Three proposed lower bounds for three attracting masses, 5, 5 and 7

In the 3D continuum (ħ = 1), three particles with masses 5, 5 and 7 have
H = p₁²/10 + p₂²/10 + p₃²/14 − 3/r₁₂ − 2/r₁₃ − 2/r₂₃.
E is the bottom of the spectrum at zero total momentum, with no exchange symmetry imposed.
Test these claims.
(a) The local energy of exp(−15r₁₂/2 − 35r₁₃/6 − 35r₂₃/6) is −275/12 − (35/4)·cos θ₁ − (35/4)·cos θ₂ − (175/36)·cos θ₃, with θᵢ the angle at i. A triangle's cosines sum to at most 3/2, at 60°, so E ≥ −275/12 − (35/4 + 35/4 + 175/36)/2.
(b) With reduced masses 5/2, 35/12 and 35/12, no pair can lie below its own ground state, so E ≥ −45/4 − 35/6 − 35/6.
(c) Replace each −g/r by its tangent in r², −3g/(2d) + gr²/(2d³), with g/d³ = 6mᵢmⱼ. All six modes then have frequency √102, so E ≥ 3√102 − 1.5·(1350^(1/3) + 840^(1/3) + 840^(1/3)).

Final and intermediate bounds are rounded outwards (lower ones down, upper ones up) unless marked otherwise, with their coefficients rounded in the safe direction. The gap comes from the printed bounds.

1. A trial state. Any state's mean energy bounds E from above. Put r₁₂ = x + y, r₁₃ = x + z, r₂₃ = y + z, with volume r₁₂r₁₃r₂₃ dx dy dz. For the weight exp(−αx − βy − γz), let Π = αβγ. In units of 1/Π³, the overlap (the integral of 1) is 2(α + β + γ)(αβ + αγ + βγ) − 4Π, and the integral of 1/r₁₂ is 2α²β² + (α + β + γ)Π. By parts, ψ = e^(−F) has ⟨p²⟩ = ⟨∇²F⟩/2. Take ψ = exp(−r₁₂/2 − r₁₃/2 − r₂₃/2).
ψ² has (α, β, γ) = (2, 2, 2), Π = 8 and overlap 2·6·12 − 4·8 = 112. 1/r₁₂ gives 2·4² + 48 = 80, 1/r₁₃ gives 2·4² + 48 = 80 and 1/r₂₃ gives 2·4² + 48 = 80.
Then p₁² gives (1/2)·80 + (1/2)·80 = 80, p₂² gives (1/2)·80 + (1/2)·80 = 80 and p₃² gives (1/2)·80 + (1/2)·80 = 80. The kinetic energy is 0.1·80 + 0.1·80 + (1/14)·80 = 152/7 and the net attraction is 3·80 + 2·80 + 2·80 = 560.
Multiplying the exponents by λ gives ⟨H⟩ ≤ 0.19388λ² − 5λ. At λ ≈ 12.89, E ≤ −5²/(4·0.19388) ≤ −32.23.

2. A bound that holds. Each of these momenta is conjugate to its pair's separation, and is squared using p₁ + p₂ + p₃ = 0:
k₁₂ = p₁/2 − p₂/2, k₁₂² = p₁²/2 + p₂²/2 − p₃²/4
k₁₃ = p₁/2 − p₃/2, k₁₃² = p₁²/2 − p₂²/4 + p₃²/2
k₂₃ = p₂/2 − p₃/2, k₂₃² = −p₁²/4 + p₂²/2 + p₃²/2
The kinetic energy is at least 46k₁₂²/315 + 34k₁₃²/315 + 34k₂₃²/315, term by term:
p₁²: (1/2)(46/315) + (1/2)(34/315) − (1/4)(34/315) = 0.1
p₂²: (1/2)(46/315) − (1/4)(34/315) + (1/2)(34/315) = 0.1
p₃²: −(1/4)(46/315) + (1/2)(34/315) + (1/2)(34/315) = 1/14
As ak² − g/r ≥ −g²/(4a), E ≥ −(9/(46/315) + 2·4/(34/315))/4 ≥ −33.94.

3. The claims.
(a) comes to −34.09 (rounded up). That's true, as E ≥ −33.94, but the argument fails. With unequal weights the equilateral triangle isn't the worst: the cosine terms reach ((35/4)·(35/4)/(175/36) + (35/4)·(175/36)/(35/4) + (35/4)·(175/36)/(35/4))/2 ≈ 12.74, not 11.18.
(b) comes to −22.92 (rounded down), and is false: the trial state lies at least 9.31 below it. At zero total momentum the pairs' kinetic energies add up to the total only with the weights (mᵢ + mⱼ)/17, which are 10/17, 12/17 and 12/17.
(c) comes to −14.59 (rounded down), and is false: the trial state lies at least 17.64 below it. −1/r is concave in r², so its tangents lie above it, and the number is an upper bound.

Result: −33.94 ≤ E ≤ −32.23. The gap is 5.3% of the trial state's total binding, 32.23.